Positive kernels for the spin-3/2 chain with XX couplings (3/4)^(r − 1)

Each site n ∈ ℤ has a spin Sₙ of length 3/2 (ħ = 1), and

H = Σₙ Σᵣ J(r) (SˣₙSˣₙ₊ᵣ + SʸₙSʸₙ₊ᵣ),

with J(r) = (3/4)^(r − 1) for every r ≥ 1. Bound the ground-state energy per site, e, with no cut-off on the range.

Bounds are rounded outwards (lower ones down, upper ones up), and each term of a lower bound is rounded down. Gaps and percentages come from the printed numbers.

For a block of ℓ adjacent spins with total spin T, let Q(ℓ) = (Tˣ)² + (Tʸ)² ≥ 0. Summed over positions, it holds each pair at distance r < ℓ with weight 2(ℓ − r), and each [(Sˣₙ)² + (Sʸₙ)²] with weight ℓ. Since J = 1, 3/4, 9/16, 27/64, 81/256, 243/1024, … is convex, the numbers a(ℓ) = [J(ℓ − 1) − 2J(ℓ) + J(ℓ + 1)]/2 are positive: a(4) = 9/512, a(5) = 27/2048, a(6) = 81/8192, a(7) ≈ 0.00742, …. Per site, the sum of a(ℓ)Q(ℓ) over ℓ ≥ 4 is ½G(0) [(Sˣₙ)² + (Sʸₙ)²] + Σᵣ G(r) [SˣₙSˣₙ₊ᵣ + SʸₙSʸₙ₊ᵣ], where G equals J for r ≥ 3 and continues inwards along a straight line, G(2) = 45/64, G(1) = 27/32 and G(0) = 63/64. G is called a positive kernel because this operator is nonnegative. Odd blocks have half-integer spin and Q ≥ 1/2, so it is even at least (1/2)[a(5) + a(7) + …] ≥ 0.0150.

Taking that operator out of H leaves J − G = 5/32 at r = 1 and 3/64 at r = 2, and the self-energy −(63/128) [(Sˣₙ)² + (Sʸₙ)²]. This is the sum of the translates of

K = (5/64) (Sˣ₁Sˣ₂ + Sʸ₁Sʸ₂ + Sˣ₂Sˣ₃ + Sʸ₂Sʸ₃) + (3/64) (Sˣ₁Sˣ₃ + Sʸ₁Sʸ₃) − (21/128) [(Sˣ₁)² + (Sʸ₁)² + (Sˣ₂)² + (Sʸ₂)² + (Sˣ₃)² + (Sʸ₃)²],

and so at least K's lowest level per site. The sectors of K begin at −1.95134 for total Sᶻ = ±½ (12 states), −1.861 for ±3/2 (10), −1.563 for ±5/2 (6), −1.201 for ±7/2 (3) and −189/256 ≈ −0.738 for ±9/2 (1). So e ≥ −1.9514 + 0.015 = −1.9364.

A matrix-product state of bond dimension 24, with blocks of over 49 spins bounded piecewise by Cauchy–Schwarz, gives e ≤ −1.534. It has ⟨Q(4)⟩ = 2.42, ⟨Q(5)⟩ = 4.03, ⟨Q(6)⟩ = 3.06, ⟨Q(7)⟩ = 4.51 and ⟨Q(12)⟩ = 4.83. Its Σ a(ℓ)[⟨Q(ℓ)⟩ − min Q(ℓ)] over 4 ≤ ℓ ≤ 49 is 0.255, which is 63% of the gap from −1.534 down to −1.9364.

Using only blocks with ℓ ≥ 6 gives G(0), …, G(4) ≈ 0.7119, 0.6328, 0.5537, 0.4746, 0.3955, so J − G ≈ 0.3672, 0.1963, 0.0879, 0.0264. Sharing each remaining term unevenly among its copies on five spins gives

K = 0.07 (Sˣ₁Sˣ₂ + Sʸ₁Sʸ₂) + 0.1136 (Sˣ₂Sˣ₃ + Sʸ₂Sʸ₃) + 0.1136 (Sˣ₃Sˣ₄ + Sʸ₃Sʸ₄) + 0.07 (Sˣ₄Sˣ₅ + Sʸ₄Sʸ₅) + 0.06 (Sˣ₁Sˣ₃ + Sʸ₁Sʸ₃) + 0.0763 (Sˣ₂Sˣ₄ + Sʸ₂Sʸ₄) + 0.06 (Sˣ₃Sˣ₅ + Sʸ₃Sʸ₅) + 0.04395 (Sˣ₁Sˣ₄ + Sʸ₁Sʸ₄) + 0.04395 (Sˣ₂Sˣ₅ + Sʸ₂Sʸ₅) + 0.0264 (Sˣ₁Sˣ₅ + Sʸ₁Sʸ₅) + 0.01 [(Sˣ₁)² + (Sʸ₁)²] − 0.16 [(Sˣ₂)² + (Sʸ₂)²] − 0.056 [(Sˣ₃)² + (Sʸ₃)²] − 0.16 [(Sˣ₄)² + (Sʸ₄)²] + 0.01 [(Sˣ₅)² + (Sʸ₅)²].

The lowest sectors of K begin at −1.7677 for total Sᶻ = ±½, −1.764 for ±3/2, −1.755 for ±5/2 and −1.700 for ±7/2. So e ≥ −1.7677 + 0.0084 (odd blocks) − 0.0004 (rounding of the couplings) = −1.7597.

Below, couplings that fit in a cluster are bounded by minimizing over density matrices with equal left and right marginals. The longer ones are each set to their least value, about −2.803 J(r), or absorbed in a kernel that equals J at those distances. It is the straight line, or an optimized one that may hold any squares of weighted sums of 25 adjacent spins and reweight the odd blocks. A gap is the distance to −1.534 as a fraction of |e| ≈ 1.534.

spins | ΣJ beyond the cluster | bond by bond | gap | straight line | gap | optimized | gap | its time
3 | 2.3 | −8.665 | 465% | −1.918 | 25% | −1.777 | 16% | 0.3 s
4 | 1.7 | −6.995 | 356% | −1.850 | 21% | −1.739 | 13% | 0.7 s
5 | 1.3 | −5.547 | 262% | −1.753 | 14% | −1.668 | 8.7% | 32 s

Altogether −1.668 ≤ e ≤ −1.534. The lower bound comes from the table's optimized entry for five spins, by a separate certificate that is not printed. On five spins the optimized kernel leaves a gap of 0.134, 30 times smaller than the 4.013 from bounding far bonds one by one. The kernels there, and the uncertified means of SˣₙSˣₙ₊ᵣ + SʸₙSʸₙ₊ᵣ, are:

r | J | straight-line G | optimized G | mean with the optimized G | in the trial state
0 | – | 0.71 | 0.57 | – | –
1 | 1.0 | 0.63 | 0.53 | −2.146 | −2.281
2 | 0.75 | 0.55 | 0.48 | 1.498 | 1.690
3 | 0.56 | 0.47 | 0.43 | −1.415 | −1.532
4 | 0.42 | 0.40 | 0.38 | 1.181 | 1.375